Is there a complete gap above band 1 of a rectangular lattice with plane group pm?

An atom in the infinite continuum has H = −∇² + V with

V = −0.8 cos x − 0.8 cos y + 0.6 sin y − 0.6 cos x cos y.

The coordinates are the phases bᵢ·r of the cell's reciprocal basis, so ∇² = ∂x² + 1.5∂y², with energies in units of ħ²b₁²/2m. Reciprocal vectors G = (h, j) have integer entries, and |G|² = h² + 1.5j². Bound Δ = min E₂(k) − max E₁(k), over the whole Brillouin zone of the primitive cell.

Bounds are rounded outwards (lower ones down, upper ones up), and squared distances are rounded up. Percentages and bounds on Δ come from the printed numbers, unless marked “before rounding” or “by slope”.

Term by term V ≥ −(0.8×1 + 0.8×1 + 0.6×1 + 0.6×1) = −2.8, and subdividing the cell proves V ≥ v = −2.33. Treated as separate oscillators (uncertified), the wells give Δ ≈ 1.6.

well at (in units of π) | per primitive cell | V | curvatures κ | quanta √(2κ) | lowest level
(0, 1.87) | 1 | −2.32 | 1.35, 2.28 | 1.64, 2.14 | −0.43

Symmetry and time reversal leave 1/4 of the zone, a quadrilateral with corners Γ = (0, 0), X = (1/2, 0), Y = (0, 1/2) and S = (1/2, 1/2), where |k|² ≤ 5/8. Plane waves up to a cutoff give upper bounds. On the rest H(k) ≥ d(G) = (|G| − |k|max)² − 2.33. If every d exceeds 0.8, subtracting Σ V|G⟩⟨G|V/(d − 0.8) over them (Schur) gives a lower matrix, whose levels below 0.8 are lower bounds at every k. Where a coarse search puts the edges, the two matrices give:

G² up to | waves | least d | E₁ at S | E₂ at X
4 | 11 | (√5.5 − 0.791)² − 2.33 ≈ 0.1 | ≤ −0.543, no lower bound | ≤ 0.341, no lower bound
9 | 23 | (√10 − 0.791)² − 2.33 ≈ 3.3 | [−0.643, −0.629] | [0.2962, 0.3030]
17.5 | 51 | (√22 − 0.791)² − 2.33 ≈ 12.9 | [−0.634422, −0.634414] | [0.300692, 0.300694]

With 51 waves, the symmetry points and corners show that Δ ≤ 0.301 + 0.635 = 0.936:

k | levels for V = 0 | E₁ | E₂
Γ | 0, 1 (×2) | [−0.719, −0.718] | [0.617, 0.618]
X | 1/4 (×2) | [−0.692, −0.691] | [0.300, 0.301]
Y | 3/8 (×2) | [−0.659, −0.658] | [0.565, 0.566]
S | 5/8 (×4) | [−0.635, −0.634] | [0.404, 0.405]

In between, use that H(k) − |k|² is affine in k. Cut the domain into six cells and freeze the lowest state of each centre. Its energy is at least E₁ and convex in k, so the corners prove E₁ ≤ −0.550:

corners | top Ritz value there
Γ, (0, 1/4), (1/4, 1/4) | −0.683, −0.676, −0.645
Γ, X, (1/4, 1/4) | −0.657, −0.614, −0.646
(0, 1/4), Y, (1/4, 1/4) | −0.673, −0.599, −0.643
(1/4, 1/4), Y, S | −0.626, −0.589, −0.550
(1/4, 1/4), X, (1/2, 1/4) | −0.637, −0.652, −0.646
(1/4, 1/4), (1/2, 1/4), S | −0.634, −0.644, −0.572

For E₂, cut the domain afresh, and in each cell add to the lower matrix a large multiple of the projector on the centre's lowest state. That has rank one, so the least eigenvalue μ is still at most E₂. For any point c, μ − |k − c|² is concave in k, so its least value at the corners bounds the whole cell. With rounded entries this gives E₂ ≥ 0.268:

corners | μ there | c | squared distance to c | least difference
Γ, Y, (1/4, 1/4) | 0.611, 0.463, 0.437 | (0.14, 0.35) | 0.204, 0.054, 0.028 | 0.407
Γ, (1/4, 0), (1/4, 1/4) | 0.596, 0.409, 0.449 | (0.25, 0.07) | 0.070, 0.008, 0.049 | 0.400
(1/4, 0), X, (1/4, 1/4) | 0.407, 0.268, 0.451 | X | 0.063, 0, 0.157 | 0.268
(1/4, 1/4), Y, S | 0.457, 0.546, 0.337 | (0.46, 0.48) | 0.124, 0.213, 0.003 | 0.333
(1/4, 1/4), X, (1/2, 1/4) | 0.427, 0.292, 0.338 | (0.5, 0.06) | 0.117, 0.006, 0.055 | 0.283
(1/4, 1/4), (1/2, 1/4), S | 0.424, 0.338, 0.393 | (0.5, 0.3) | 0.067, 0.004, 0.060 | 0.333

Conversely, E₁ ≥ −0.634422 at S and E₂ ≤ 0.300694 at X, so Δ ≤ 0.935116. The slack is the distance to that, as a share of its size. Now bisect the worst cell repeatedly, each half keeping its parent's bound if that is better. Here the corner values and distances aren't rounded. For comparison, the last column uses only that √(E + 2.33) has slope at most 1 in k, with at least as many cells.

cells | max E₁ ≤ | min E₂ ≥ | Δ ≥ | slack | time | Δ ≥, by slope
2 + 2 | −0.428 | 0.209 | 0.637 | 32% | 19 ms | −1.544
6 + 6 | −0.550 | 0.268 | 0.818 | 13% | 52 ms | −0.498
24 + 24 | −0.6307 | 0.3006 | 0.9313 | 0.41% | 0.3 s | 0.244
100 + 24 | −0.634414 | 0.300640 | 0.935054 | 0.0066% | 0.6 s | 0.667

So 0.935054 ≤ Δ ≤ 0.935116, and the gap is complete. Before rounding, the cutoff's uncertainty in the two levels behind the upper bound makes up 13% of this interval. Discarding the cells whose bounds rule them out puts the maximum within 0.025 of S and the minimum within 0.025 of X, up to symmetry, so the gap is indirect. The oscillator estimate is about 1.7 times the gap.

The same proof at other depths gives:

V scaled by | max E₁ | min E₂ | Δ
0.25 | [0.351, 0.352] | [0.330, 0.331] | [−0.022, −0.020]
0.5 | [0.047, 0.048] | [0.368, 0.369] | [0.320, 0.322]
0.75 | [−0.283, −0.282] | [0.359, 0.360] | [0.641, 0.643]
1 | [−0.634422, −0.634414] | [0.300640, 0.300694] | [0.935054, 0.935116]

The gap opens between 0.25 and 0.5 times this depth.